Four electrons on a ring with a barrier

Four electrons (ħ = m = 1) move in the continuum on a ring of circumference 10, with −5 ≤ x ≤ 5, in the potential v(x) = 0.5χ[−0.25, 0.25], where χ is 1 on its interval and 0 elsewhere. They have the softened Coulomb repulsion w(r) = 2/√(r² + 1) along the chord r = (10/π)|sin(πΔx/10)|. E is the lowest singlet without flux. What does a flux Φ of half a quantum do?

Bounds, including those on w and one-electron levels, are rounded outwards (lower ones down, upper ones up). Gaps come from the printed numbers.

The lowest one-electron levels are:
Φ | orbital | free wavenumber | energy to first order in v | certified at least
0 | 1 | 0 | 0 + 0.025 | 0.017
0 | 2, 3 | ±(1/5)π | 0.197 + 0.025 ± 0.025 | 0.197, 0.244
0 | 4, 5 | ±(2/5)π | 0.790 + 0.025 ± 0.023 | 0.791, 0.838
0 | 6, 7 | ±(3/5)π | 1.777 + 0.025 ± 0.021 | 1.779, 1.824
½ | 1, 2 | ±(1/10)π | 0.049 + 0.025 ± 0.025 | 0.049, 0.089
½ | 3, 4 | ±(3/10)π | 0.444 + 0.025 ± 0.024 | 0.445, 0.492
Dropping w gives E ≥ 2 × 0.017 + 2 × 0.197 = 0.428, and w ≥ w(10/π) ≥ 0.599 for each of six pairs raises that to 4.022.

A preliminary trial state gives E ≤ 5.69. Bazley's inequality w ≥ P[P(w + c)⁻¹P]⁻¹P − c holds for any projection P and shift c > 0. If P keeps the orbital products with energy under the cutoff 5.69 + 6c, all others stay at or above 5.69, and a finite matrix gives the bound. Projected singly, the pairs in the orbitals (1,1,2,2), even or odd under exchange, would trade means for harmonic means:
pair | number | ⟨w⟩ | 1/⟨1/(w + 0.3)⟩ − 0.3
(1,1) even | 1 | 1.023 | 0.903
(1,2) odd | 3 | 1.007 − 0.290 ≈ 0.717 | 0.695
(1,2) even | 1 | 1.007 + 0.290 ≈ 1.297 | 1.174
(2,2) even | 1 | 1.061 | 0.909
First order is about 0.428 + 1.023 + 3 × 0.717 + 1.297 + 1.061 ≈ 5.960. The cutoff 7.49 keeps 565 singlets and gives 5.675. The best trial state's main configurations in the first eight orbitals have these uncertified weights.
orbitals | energy | in that matrix's lowest state | in the best trial state
(1,1,2,2) | 2 × 0.017 + 2 × 0.197 = 0.428 | 0.7373 | 0.7366
(1,2,3,4) | 0.017 + 0.197 + 0.244 + 0.791 = 1.249 | 0.0735 | 0.0738
(2,2,3,3) | 2 × 0.197 + 2 × 0.244 = 0.882 | 0.0588 | 0.0582
(1,1,3,3) | 2 × 0.017 + 2 × 0.244 = 0.522 | 0.0469 | 0.0479
(1,2,2,3) | 0.017 + 2 × 0.197 + 0.244 = 0.655 | 0.0225 | 0.0224
(1,1,4,4) | 2 × 0.017 + 2 × 0.791 = 1.616 | 0.0079 | 0.0079
(1,1,2,6) | 2 × 0.017 + 0.197 + 1.779 = 2.010 | 0.0070 | 0.0070
all others | – | 0.0461 | 0.0462

Rayleigh–Ritz gives upper bounds, and gaps are relative to w's effect, 5.25.
c | cutoff | states | lower | upper | gap | time
0.3 | 7.49 | 565 | 5.67522 | 5.67565 | 0.0082% | 0.18 s
1 | 11.69 | 1410 | 5.675510 | 5.675579 | 0.0013% | 1.1 s
So 5.675510 ≤ E ≤ 5.675579. The trial state has ⟨Σw⟩ ≈ 5.06 and largest natural occupations 1.754, 1.754, 0.335, 0.125.

The same method encloses the other states.
state | bound without w | main orbitals and weight | lower | upper | minus E
lowest triplet at Φ = 0 | 0.475 | (1,1,2,3), 85% | 5.62559 | 5.62579 | [−0.049989, −0.049720]
lowest quintet at Φ = 0 | 1.249 | (1,2,3,4), 98% | 6.092200 | 6.092218 | [0.416621, 0.416708]
lowest singlet at Φ = ½ | 0.276 | (1,1,2,2), 84% | 5.509391 | 5.509451 | [−0.166188, −0.166059]
lowest triplet at Φ = ½ | 0.632 | (1,1,2,3), 80% | 5.77638 | 5.77661 | [0.100801, 0.101100]
lowest quintet at Φ = ½ | 1.075 | (1,2,3,4), 98% | 5.924241 | 5.924262 | [0.248662, 0.248752]
The flux lowers the ground state by between 0.116139 and 0.116399. The ground state is a triplet at Φ = 0 and a singlet at Φ = ½.

Other repulsions give:
w | ground state at Φ = 0 | at Φ = ½ | shift
0.2/√(r² + 1) | singlet [0.97986, 0.97990] | singlet [0.82208, 0.82212] | [−0.15782, −0.15774]
0.5/√(r² + 1) | singlet [1.78855, 1.78867] | singlet [1.62573, 1.62584] | [−0.16294, −0.16271]
1/√(r² + 1) | triplet [3.09290, 3.09321] | singlet [2.94162, 2.94188] | [−0.15159, −0.15102]
3/√(r² + 1) | triplet [8.10501, 8.10547] | singlet [8.01546, 8.01568] | [−0.09001, −0.08933]